Delsarte–Yudin bounds for 45 pure states on ℂP² with the logarithmic repulsion −ln r

N = 45 pure states of a system with 3 levels act as classical particles. Unit vectors x and y have the distance r = √(1 − |⟨x,y⟩|²). The energy E sums −ln r over all 990 pairs, and E₀ is its minimum.

Bounds are rounded outwards (lower ones down, upper ones up). Gaps come from the printed bounds, and shares of the gap are rounded so that they add up.

With t = |⟨x,y⟩|², a pair has f(t) = −½ ln(1 − t). The zonal polynomials of ℂP² are P₁ = (3t − 1)/2, P₂ = (10t² − 8t + 1)/3, P₃ = (35t³ − 45t² + 15t − 1)/4, P₄ = (126t⁴ − 224t³ + 126t² − 24t + 1)/5, P₅ = (462t⁵ − 1050t⁴ + 840t³ − 280t² + 35t − 1)/6, … By the addition theorem, each structure factor S_k = 1 + (2/45) Σ_pairs P_k(t) is a sum of squares. For h = Σ c_k P_k,
E = 1012.5 c₀ − 22.5 h(1) + Σ_pairs (f − h) + 22.5 Σ_(k≥1) c_k S_k,
so E₀ ≥ 1012.5 c₀ − 22.5 h(1) if h ≤ f and c₁, c₂, … ≥ 0.

Where should h touch f? The uniform moments are ⟨t^j⟩ = 1/3, 1/6, 1/10, 1/15, 1/21, … If S₁ to S_m vanished, a particle's 44 partners would have Σ t^j = 45⟨t^j⟩ − 1 = 14, 13/2, 7/2, 2, 8/7, … up to j = m. Rule m, the Gauss or Radau quadrature for these sums, puts w partners at each root t of a polynomial. As f's derivatives are nonnegative, its Hermite interpolant there is an h ≤ f. Each has c_k ≥ 0, and proves E₀ ≥ 22.5 Σ w f. The last column is the rule's own 1 + Σ w P_(m+1)(t), which no real configuration can make negative. All entries are calculated from the unrounded t and w.
m | polynomial | t (w) | f(t) | lower bound | S_(m+1)
1 | 22t − 7 | 7/22 (44) | 0.1915 | 189.5 | −6.8
2 | t(28t − 13) | 0 (13.85), 13/28 (30.15) | 0, 0.3121 | 211.73 | −4.2
3 | 40t² − 28t + 3 | 0.132 (25.21), 0.568 (18.79) | 0.07081, 0.4196 | 217.549 | −0.95
4 | t(9t² − 7t + 1) | 0 (4.5), 0.189 (23.15), 0.589 (16.35) | 0, 0.1045, 0.4448 | 218.081 | 1.8
At m = 5, 21t³ − 3t² − 7t + 1 has a root outside (0, 1). Rule 4 has S₆ = 3.0, S₇ = −1.3, S₈ = 1.4, S₉ = 1.1, S₁₀ = 1.3.

For an explicit h of degree 4, round the nodes to 0, 0.2, 0.2, 0.6, 0.6 (doubled where h is tangent). Calculated unrounded and shown to 6 decimals, f's divided differences are
order 0: 0, 0.111572, 0.111572, 0.458145, 0.458145
order 1: 0.557859, 0.625, 0.866434, 1.25
order 2: 0.335706, 0.603585, 0.958915
order 3: 0.446466, 0.888325
order 4: 0.736433
h = 0.557859t + 0.335706t(t − 0.2) + 0.446466t(t − 0.2)² + 0.736433t(t − 0.2)²(t − 0.6)
= 0.490902t + 0.363321t² − 0.289967t³ + 0.736433t⁴
= 0.244286 + 0.629489 P₁ + 0.281204 P₂ + 0.116485 P₃ + 0.029224 P₄.
Here f − h = t(t − 0.2)²(t − 0.6)² f⁽⁵⁾(ξ)/120 ≥ 0, h(1) = 1.300688 and E₀ ≥ 218.07.

Rule 4 violates S₇ ≥ 0. Linear programs go further, with h ≤ f proved in interval arithmetic.
degree | k > 4 held at S_k ≈ 0 | nearest shells t (w) with w ≥ 0.01, uncertified | lower bound | next S_k ≤ −0.002 (k ≤ 18) | seconds
7 | 7 | 0.043 (8.5), 0.215 (19.63), 0.593 (15.86) | 218.120 | – | 0.04

The best of 1000 numerical descents has, numerically, 3 kinds of site (27 + 9 + 9), with t from 0.025 to 0.629. Its verified energy gives 218.120 ≤ E₀ ≤ 218.228. Random positions average 247.50, so the correlation energy (the amount that the upper bound saves) is 29.27. Relative to the correlation energy, the gap is 98% at degree 1, 22% at 2, 2.3% at 3, 0.50% at 4 and 0.37% at 7.

Of the remaining gap of 0.108, Σ (f − h) supplies 73.2% (all shares are uncertified, and from unrounded values). Here the trial's pairs are assigned to the relaxed optimum's nearest shell in t:
r | partners, relaxed | partners, trial | share of gap
0.638 | 15.9 | 16.8 | 55.8%
0.886 | 19.6 | 14.8 | 12.6%
0.978 | 8.50 | 12.4 | 4.8%
The S_k supply 26.8%. Forbidding P_k at degree 7 adds the last column to the relative gap. A 0 means zero within the solvers' tolerance.
k | c_k | relaxed S_k | trial S_k | share of gap | loss
1 | 0.628 | 0 | 0 | 0% | 592%
2 | 0.279 | 0 | 2.2×10⁻⁵ | 0.1% | 82%
3 | 0.114 | 0 | 0.0012 | 2.8% | 21%
4 | 0.0279 | 0 | 0.0046 | 2.7% | 1.5%
5 | 0 | 2.0 | 2.4 | 0% | 0
6 | 0 | 2.2 | 1.4 | 0% | 0
7 | 0.00175 | 0 | 0.57 | 21.2% | 0.14%

No slack term can exceed the gap, so a ground state has every r ≥ 0.34 (by interval bounds on the last f − h; the trial's least is 0.609) and S₁ ≤ 0.108/(22.5c₁) ≤ 0.0077.